A two-dimensional donor with Rashba coupling, in a Zeeman field

In effective atomic units, H = ½p² + 2(σ_xp_y − σ_yp_x) − 0.25σ_z − 1/r, with Pauli matrices σ. Enclose E, the lowest level with J_z = L_z + σ_z/2 = −1/2, in the 2D continuum.

Bounds, including intermediate ones, are rounded outwards (lower ones down, upper ones up), and each ε up to which W ≥ 0 is proved is rounded down. Gaps and percentages come from the printed numbers.

Without the attraction, H₀ has the lowest band ½p² − √((2p_y)² + (2p_x)² + 0.25²). At its minimum the spin makes an angle with the field whose cosine is 0.0625, and the energy is E₀ = −2²/2 − 0.25²/8 = −257/128.

Absorbing the coupling into a matrix gauge field costs at most (4 + 4)/2, so the diamagnetic inequality gives E ≥ −2 − 4 − 0.25 = −6.25. Giving 0.25p² to the attraction puts its lowest level in this sector, n = 1/2, at −2/0.5. Then the band of H₀ − 0.25p² starts at −2²/1 − 0.5·0.25²/8 ≥ −4.004. Together, E ≥ −8.004. From above, the trial function e^(−λr) with n, m, spin = 1/2, 0, ↓ has ⟨H⟩ = 0.5λ² − 2λ + 0.25, and λ = 2 gives E ≤ −1.75.

To prove E ≥ ε, show that H − ε has no negative eigenvalue. For a share t of the kinetic energy, write H − ε = [t(p² + λ²)/2 − 1/r] + W. The bracket is diagonal in the Sturmians, which are Coulomb functions with the common exponent λ and ⟨1/r⟩ = 1. Its entries are tλn − 1, with n = radial nodes + |m| + ½, so only the first few are negative. If W ≥ 0, then W ≥ WP(PWP)⁻¹PW for any projector P (Aronszajn), and with P on a few Sturmians that leaves a finite matrix. For one function φ, with w = ⟨s, Wφ⟩ on each Sturmian s, the determinant changes sign, so that one negative eigenvalue is lifted, if ⟨φ, Wφ⟩ + Σw²/(tλn − 1) < 0. Sturmians left out of a table have w = 0.

Take t = 0.373, λ = 3.5 and ε = −5.51. Then the band of H₀ − 0.1865p² starts at −2²/1.254 − 0.627·0.25²/8 ≥ −3.19470. That is at least ε + tλ²/2 = −3.225375, so W ≥ 0. For the single Sturmian φ with n, m, spin = 1/2, 0, ↓,
  Wφ = [1.09725/r − 0.615 + 2(σ_xp_y − σ_yp_x) − 0.25σ_z]φ.
The table has each operator's element between s and φ at λ = 1. By scaling, w is their sum with the weights −0.615/3.5 ≈ −0.17571, 2 and −0.25/3.5 ≈ −0.071429, plus 1.09725 for s = φ.
s (n, m, spin) | overlap | σ_xp_y − σ_yp_x | σ_z | w | tλn − 1 | w²/(tλn − 1)
1/2, 0, ↓ | 1/2 | 0 | −1/2 | 1.045 | −0.34725 | −3.145
3/2, 0, ↓ | −1/2 | 0 | 1/2 | 0.05214 | 0.95825 | 0.0028
3/2, −1, ↑ | 0 | −√2/2 | 0 | −1.414 | 0.95825 | 2.087
The last column and ⟨φ, Wφ⟩ = 1.045 add up to −0.010 < 0. That lifts the bracket's only negative entry, so E ≥ −5.51.

A mixture φ = Σ c·s does better, at t = 0.27, λ = 4 and ε = −5.03. Then the band of H₀ − 0.135p² starts at −2²/1.46 − 0.73·0.25²/8 ≥ −2.74543. That covers ε + tλ²/2 = −2.87. With ⟨X⟩ for ⟨s, Xφ⟩ at λ = 4,
  w = ⟨s, Wφ⟩ = 2.92·n·c − 2.97⟨1⟩ + 2⟨σ_xp_y − σ_yp_x⟩ − 0.25⟨σ_z⟩.
s (n, m, spin) | c | ⟨1⟩ | ⟨σ_xp_y − σ_yp_x⟩ | ⟨σ_z⟩ | w | tλn − 1 | w²/(tλn − 1)
1/2, 0, ↓ | 20 | 2.7500 | −5.6569 | −2.7500 | 10.406 | −0.46 | −235.40
3/2, 0, ↓ | −2 | −3.0000 | 1.2247 | 3.0000 | 1.8494 | 0.62 | 5.5166
3/2, −1, ↑ | 8 | 3.21651 | −14.8492 | 3.21651 | −5.0156 | 0.62 | 40.575
5/2, 0, ↓ | −1 | −0.12500 | 5.6569 | 0.12500 | 4.3538 | 1.7 | 11.150
5/2, −1, ↑ | −1 | −2.35705 | 2.44949 | −2.35705 | 5.1887 | 1.7 | 15.837
7/2, 0, ↓ | 0 | 0.37500 | −1.2247 | −0.37500 | −3.4694 | 2.78 | 4.3298
7/2, −1, ↑ | 0 | 0.353553 | 1.73205 | 0.353553 | 2.3257 | 2.78 | 1.9456
Here Σ cw = 154.8 and the last column sums to −156.0. Their total is negative, so E ≥ −5.03.

Now P takes all Sturmians with n ≤ N. The upper bound is Rayleigh–Ritz's in the same shells, with its own λ, and both are checked in interval arithmetic.
N | functions | λ | t | lower | upper | gap/binding | seconds, given λ
1/2 | 1 | 3.5 | 0.373 | −5.50 | −1.7 | 1.3 | 0.01
3/2 | 3 | 3 | 0.39 | −5.09 | −4.70 | 0.13 | 0.009
5/2 | 5 | 3 | 0.38 | −4.982 | −4.911 | 0.024 | 0.009
9/2 | 9 | 3 | 0.38 | −4.96204 | −4.9604 | 5.6e-4 | 0.009
13/2 | 13 | 3 | 0.38 | −4.9615875 | −4.961552 | 1.2e-5 | 0.009
19/2 | 19 | 3 | 0.38 | −4.961577622 | −4.961577527 | 3.2e-8 | 0.009
The binding energy obeys 2.953765027 ≤ E₀ − E ≤ 2.953765122, and relative gaps use its lower end. The earlier lower bounds fall short of the best upper one by 44% (diamagnetic inequality), 103% (shared kinetic energy), 19% (one-function projection) and 2.3% (mixture).

Perturbation theory from −2 adds 0.25 at first order, and −4 (|m| = 1) at second order. Its total, −5.750, is below the best lower bound by 27% of the binding energy.

At N = 13/2 and λ = 3, a small t leaves more Sturmians with tλn < 1, and a large t makes W ≥ 0 fail sooner:
t | 1/(tλ) | W ≥ 0 is proved up to ε = | lower
0.04 | 8.33 | −2.271 | none found
0.1 | 3.33 | −2.680 | −4.96184
0.2 | 1.67 | −3.407 | −4.961649
0.38 | 0.877 | −4.941 | −4.9615875
0.68 | 0.490 | −9.313 | −9.32

The best Ritz function's moments (uncertified), with the first trial's in brackets, are ⟨1/r⟩ ≈ 4.65 (4.00), ⟨r⟩ ≈ 0.407 (0.500), ⟨σ_xp_y − σ_yp_x⟩ ≈ −2.71 (0) and ⟨σ_z⟩ ≈ −0.287 (−1.00). The weights of abs(m) = 0 and 1 are 0.6435 and 0.3565.

Varying a factor on the coupling:
factor | E₀ | binding at least | at most
0.3 | −0.2668 | 1.8820 | 1.8821
0.7 | −0.9959 | 2.5136 | 2.5139
1 | −257/128 | 2.9537 | 2.9538
1.4 | −3.924 | 3.5035 | 3.5036

The sector's lowest level of H + gσ_z is concave in g, and its slope is the mean ⟨σ_z⟩. So the chords between lower bounds at ±g and E ≤ −4.961577527 enclose that mean.
g | lower at g | lower at −g | mean ≥ | ≤
0.07 | −4.982120261 | −4.941951693 | −0.294 | −0.280
0.007 | −4.963590819 | −4.959573592 | −0.2877 | −0.2862
0.0008 | −4.961807238 | −4.961348125 | −0.28714 | −0.28675